Inner projections for two particles in a three-dimensional trap, with Lorentzian repulsion

Two particles in ℝ³ have H = ½(p₁² + p₂² + r₁² + r₂²) + V in oscillator units, with V = 8/(0.25 + r²) at distance r. E is the lowest level with relative angular momentum 2 (as for bosons) and an unexcited centre of mass.

Bounds are rounded outwards (lower ones down, upper ones up). Gaps come from the printed numbers.

Write the state as f(r) times the free r² exp(−r²/4). On f, H = 5 + K + V, and means ⟨…⟩ have the weight r⁶ exp(−r²/2). Here Krᵏ = k rᵏ − k(k + 5) rᵏ⁻², so Kr² = −14 + 2r² and Kr³ = −24r + 3r³. Its levels are 0, 2, 4, … ⟨Krᵏ⟩ = 0 and ⟨r⟩ = μ = (16/5)√(2/π) ≈ 2.553231 give ⟨r²⟩ = 7, ⟨r³⟩ = 8μ, ⟨r⁴⟩ = 63, ⟨r⁵⟩ = 80μ, ⟨r⁶⟩ = 693, ⟨r⁷⟩ = 960μ and ⟨r⁸⟩ = 9009.

Schwarz's inequality gives V ≥ |g⟩⟨g|/⟨g²/V⟩ for any g. Choosing g = (K − ε)f makes this weaker repulsion solvable: it lifts as many of K's levels above ε as the quadratic form G = ⟨fg⟩ + ⟨g²/V⟩ has negative directions. Try f = 1, with Kf = 0 and 1/V = (0.25 + r²)/8:
⟨(0.25 + r²)f²⟩ = ⟨1/4 + r²⟩ = 1/4 + 7 = 29/4.
So G = (29/32)ε² − ε, negative from 0 to 1.103. Hence E − 5 ≥ 1.103.

At ε = 1.226, one level must be lifted:
f = 1 + 0.46r² − 0.041r³
g = −7.666 + 0.984r + 0.35604r² − 0.072734r³
⟨fg⟩ ≈ ⟨−7.666 + 0.984r − 3.17032r² + 0.694212r³ + 0.1234344r⁴ − 0.04805528r⁵ + 0.002982094r⁶⟩ ≈ −13.1387
⟨g²/V⟩ ≈ ⟨1.836486 − 0.471459r + 7.205615r² − 1.829091r³ − 0.5618304r⁴ + 0.225362r⁵ − 0.001881684r⁶ − 0.006474053r⁷ + 0.0006612793r⁸⟩ ≈ 13.1330.
G ≈ −0.0057 < 0, so E − 5 ≥ 1.226. Bazley's projection on 1, 2, 4, 8 and 16 of K's eigenfunctions gives 1.103, 1.212, 1.2268, 1.22840 and 1.2285270.

Building f from the first n of 1, r², r³, …, with Rayleigh–Ritz in the same, encloses E − 5. Gaps are relative to V's shift of this level, about 1.23.
n | lower | upper | gap | time
2 | 1.212 | 1.237 | 2.0% | 9 ms
3 | 1.2264 | 1.2292 | 0.23% | 50 ms
4 | 1.22820 | 1.22862 | 0.034% | 10 ms
6 | 1.228522 | 1.228537 | 0.0012% | 20 ms
8 | 1.22853411 | 1.22853456 | 3.7×10⁻⁵% | 30 ms
12 | 1.2285345194 | 1.2285345231 | 3.0×10⁻⁷% | 60 ms
So 6.2285345194 ≤ E ≤ 6.2285345231.